Effective mass along ∇y from the ground state's density, in a centred rectangular lattice with plane group cm

In the infinite continuum, H = −∇² + (∇²√ρ)/√ρ has ground state √ρ, where

ρ = 1 + 0.5 C₁ − 0.35 C₂ − 0.1 C₃
C₁ = cos x cos y
C₂ = cos 2x
C₃ = sin 2y

The coordinates are the phases of the reciprocal basis vectors, in which ∇² = ∂x² + 2∂y². For small k along ∇y the lowest band is φ|k|². Bound φ = m/m*, which is also a mean-field condensate's superfluid fraction at this density.

Bounds are rounded outwards (lower ones down, upper ones up). Percentages come from the printed numbers.

For periodic u, the state √ρ exp(iκ(y + u)) has energy κ²J, where J = ⟨ρ|∇(y + u)|²⟩ is a mean over the cell. The best u is exact to order κ², so φ = min J/2. Subdividing the cell proves 0.11 ≤ ρ ≤ 1.51, so φ ≥ 0.11. By Cauchy–Schwarz, any conserved current also gives a lower bound. A uniform one gives φ ≥ 1/⟨1/ρ⟩ ≥ 0.75, and straight streamlines (Leggett) the mean of each line's harmonic mean, φ ≥ 0.90. At fixed y, ρ averages to 1 − 0.1 sin 2y, so the best u(y) gives the harmonic mean of that, φ ≤ 0.995.

Any u has a residual r = ∇·ρ∇(y + u), and correcting it would lower J by exactly ⟨r (−∇·ρ∇)⁻¹ r⟩. Replacing ρ there by its extremes puts the minimum between J − R/0.11 and J − R/1.51, where R = ⟨r (−∇²)⁻¹ r⟩. These nine waves are needed, with −∇²f = tf:

wave | t | mean square
f₁ = cos x sin y | 3 | 1/4
f₂ = cos 2y | 8 | 1/2
f₃ = cos x cos y | 3 | 1/4
f₄ = sin 2y | 8 | 1/2
f₅ = cos 3x sin y | 11 | 1/4
f₆ = cos 2x cos 2y | 12 | 1/4
f₇ = cos 2x sin 2y | 12 | 1/4
f₈ = cos x cos 3y | 19 | 1/4
f₉ = sin 4y | 32 | 1/2

∇y·∇C₁ = −2 f₁, ∇y·∇C₂ = 0 and ∇y·∇C₃ = 4 f₂. So u = 0 has r = −f₁ − 0.4 f₂ and R = 1²×(1/4)/3 + 0.4²×(1/2)/8 ≈ 0.09333, giving 0.575 ≤ φ ≤ 0.970, which gains nothing from below. Next vary u in f₁ and f₂.

−∇·(C₁∇f₁) = f₄ + (3/2) f₇
−∇·(C₂∇f₁) = (1/2) f₁ + (5/2) f₅
−∇·(C₃∇f₁) = −(1/2) f₃ − (7/2) f₈
−∇·(C₁∇f₂) = 2 f₃ + 6 f₈
−∇·(C₂∇f₂) = 8 f₆
−∇·(C₃∇f₂) = 8 f₉

With coefficients c₁ and c₂, J = 2 + 0.5 c₁ + 0.4 c₂ + 0.70625 c₁² + 4 c₂². Near its minimum, u = −0.35 f₁ − 0.05 f₂ has J ≈ 1.9015 and
r = −0.01125 f₁ + 0.0675 f₃ + 0.175 f₄ − 0.30625 f₅ − 0.14 f₆ + 0.2625 f₇ + 0.2725 f₈ − 0.04 f₉.
Then R ≈ 0.00728 (its largest parts being 29% from f₅, 26% from f₄ and 20% from f₇), so 0.917 ≤ φ ≤ 0.949. The best u has the symmetry of ∇y·∇ρ, and all such waves up to a cutoff give:

symmetrized waves in u | J/2 ≤ | φ ≥ | φ ≤ | width/(1 − φ) | time
5 with t ≤ 8 | 0.950 | 0.920 | 0.948 | 50% | 0.5 ms
14 with t ≤ 24 | 0.9452 | 0.9413 | 0.9449 | 6.5% | 0.4 ms
33 with t ≤ 51 | 0.94447 | 0.94411 | 0.94445 | 0.61% | 0.5 ms
75 with t ≤ 131 | 0.944390 | 0.944372 | 0.944388 | 0.029% | 1 ms
170 with t ≤ 291 | 0.94438518 | 0.94438500 | 0.94438517 | 0.00031% | 2 ms

So 1.05888998 ≤ m*/m ≤ 1.05889018. Second order in ρ − 1 gives 1 − 0.09333/2, which is provably too high, by about 16% of 1 − φ. Along ∇x, φ lies in [0.8991, 0.8992], so that direction is heavier.

Changing the modulation gives:

ρ | second order | certified φ
1 + 0.25 C₁ − 0.175 C₂ − 0.05 C₃ | 0.9883 | [0.9877, 0.9878]
1 − 0.25 C₁ + 0.175 C₂ + 0.05 C₃ | 0.9883 | [0.9884, 0.9885]
1 − 0.35 C₂ − 0.1 C₃ | 0.9950 | [0.9947, 0.9948]
1 + 0.5 C₁ − 0.1 C₃ | 0.9533 | [0.9508, 0.9509]
1 + 0.5 C₁ − 0.35 C₂ | 0.9583 | [0.9512, 0.9513]